Free energy of a lattice gas with plaquette interactions

Each site of the infinite square lattice is empty (0) or occupied (1). Every 2×2 block has Boltzmann weight 2 with no particle; 1 with one particle, three particles or four particles; and is otherwise forbidden. Bound κ = lim Z^(1/N), where Z sums these weights on a rectangle of N sites with free boundaries. The free energy per site is −kT ln κ.

Bounds are rounded outwards (lower ones down, upper ones up). Gaps and percentages come from the printed numbers.

Let λₙ and μₙ be the growth factors of Z per row on an open strip and on a cylinder, with rows of n sites. Building Z column by column instead uses a matrix S that is symmetric, because the weights are mirror symmetric. Rayleigh's principle for S, with half of a strip as trial vector, gives κ^(n−m) ≥ λₙ/λₘ for odd m < n, and tr Sⁿ gives κⁿ ≤ μₙ for even n (Calkin–Wilf).

Each growth factor is the top eigenvalue of a transfer matrix T. Rows equivalent under spatial symmetry form one class, as do those joined by a slash, which continue alike. Entry (i, j) sums the weights of all rows of class j that can follow one of class i. Rows that are forbidden, or that nothing can follow, are left out.

Strip of 1, on 0, 1: T = [1 1; 1 1], so λ₁ = 2.
Strip of 2, on 00, 01, 11: T = [2 2 0; 1 0 1; 0 2 1], so λ₂ = 3.
Cylinder of 2, joined both ways round, on 00, 01, 11: T = [4 2 0; 1 0 1; 0 2 1] has the characteristic factor x³ − 5x² + 10, so μ₂ ≈ 4.5079.
Strip of 3, on 000, 001, 010/101, 011, 111: T = [4 4 2 0 0; 2 1 0 1 0; 1 0 0 0 1; 0 1 0 1 1; 0 0 2 2 1] has the characteristic factor x⁵ − 7x⁴ + 36x² − 36, so λ₃ ≈ 6.0404.
Cylinder of 3, on 000, 001, 011, 111: T = [8 6 0 0; 2 0 0 0; 0 0 0 1; 0 0 3 1] has the characteristic factor x² − 8x − 12, so μ₃ = 4 + 2√7 ≈ 9.2915.
Strip of 4, on 0000, 0001, 0010, 0011, 0101, 0110, 0111, 1001, 1011, 1111: T = [8 8 4 0 2 0 0 2 0 0; 4 2 1 2 0 0 0 0 1 0; 2 1 0 0 0 0 1 0 0 0; 0 2 0 0 0 1 1 1 0 0; 1 0 0 0 0 0 0 0 0 1; 0 0 0 2 0 0 0 0 0 1; 0 0 1 1 0 0 1 0 1 1; 2 0 0 2 0 0 0 0 0 0; 0 1 0 0 0 0 1 0 0 1; 0 0 0 0 2 1 2 0 2 1], so λ₄ ≈ 12.601.
Cylinder of 4, on 0000, 0001, 0011, 0101, 0111, 1111: T = [16 16 0 2 0 0; 4 1 0 0 1 0; 0 0 2 0 0 0; 1 0 0 0 0 1; 0 1 0 0 1 1; 0 0 0 2 4 1] has the characteristic factor x⁵ − 19x⁴ − 22x³ + 206x² + 196x − 200, so μ₄ ≈ 19.561.
Cylinder of 6, on 000000, 000001, 000011, 000101, 000111, 001001, 001011, 001111, 010101, 010111, 011011, 011111, 111111: T = [64 96 0 24 0 12 0 0 2 0 0 0 0; 16 12 0 1 4 0 0 0 0 1 0 0 0; 0 0 8 0 0 0 2 2 0 0 0 0 0; 4 1 0 0 0 0 0 0 0 0 0 1 0; 0 4 0 0 4 1 0 0 0 0 1 1 0; 4 0 0 0 2 0 0 0 0 0 0 0 0; 0 0 1 0 0 0 0 1 0 0 0 0 0; 0 0 2 0 0 0 2 2 0 0 0 0 0; 1 0 0 0 0 0 0 0 0 0 0 0 1; 0 1 0 0 0 0 0 0 0 0 0 1 1; 0 0 0 0 2 0 0 0 0 0 0 0 1; 0 0 0 1 1 0 0 0 0 1 0 3 1; 0 0 0 0 0 0 0 0 2 6 3 6 1], so μ₆ ≈ 86.494.

Each eigenvalue lies between a Rayleigh quotient and the largest ratio (Tv)ᵢ/vᵢ of a positive vector (Collatz–Wielandt), and what follows uses those enclosures unrounded, or the exact values. The table takes the best m, and gives the least gap so far in ln κ over the estimated entropy, Δ ≈ 0.165 per site.
n | m | κ ≥ | κ ≤ | gap/Δ | time
2 | 1 | 1.5000 | 2.1232 | 211% | <0.01 s
3 | 1 | 1.7378 | – | 121% | <0.01 s
4 | 3 | 2.0861 | 2.1031 | 4.9% | <0.01 s
5 | 3 | 2.0944 | – | 2.5% | <0.01 s
6 | 5 | 2.10274 | 2.10296 | 0.063% | <0.01 s
7 | 5 | 2.10285 | – | 0.032% | <0.01 s
8 | 7 | 2.1029538 | 2.1029571 | 0.00095% | <0.01 s
9 | 7 | 2.1029555 | – | 0.00046% | <0.01 s
10 | 9 | 2.102957031 | 2.102957089 | 1.7×10⁻⁵% | 0.01 s
11 | 9 | 2.102957062 | – | 7.8×10⁻⁶% | <0.01 s
12 | 11 | 2.1029570869 | 2.1029570880 | 3.2×10⁻⁷% | 0.03 s

Parity matters here: λ₇/λ₆ = 2.1029638 exceeds κ and μ₃^(1/3) = 2.10230 is below κ. In ln κ, the row n = 4 lies 4.9% of Δ below the best lower bound and 0.041% above the best upper one, whereas the naive λ₄^(1/4) = 1.884 lies 67% below the lower.

Altogether 0.74334449085 ≤ ln κ ≤ 0.74334449138. Averaging each interaction independently, like Pauling, gives κ ≈ 2 × 11/16 = 1.3750, whose logarithm lies 258% of Δ below the lower bound.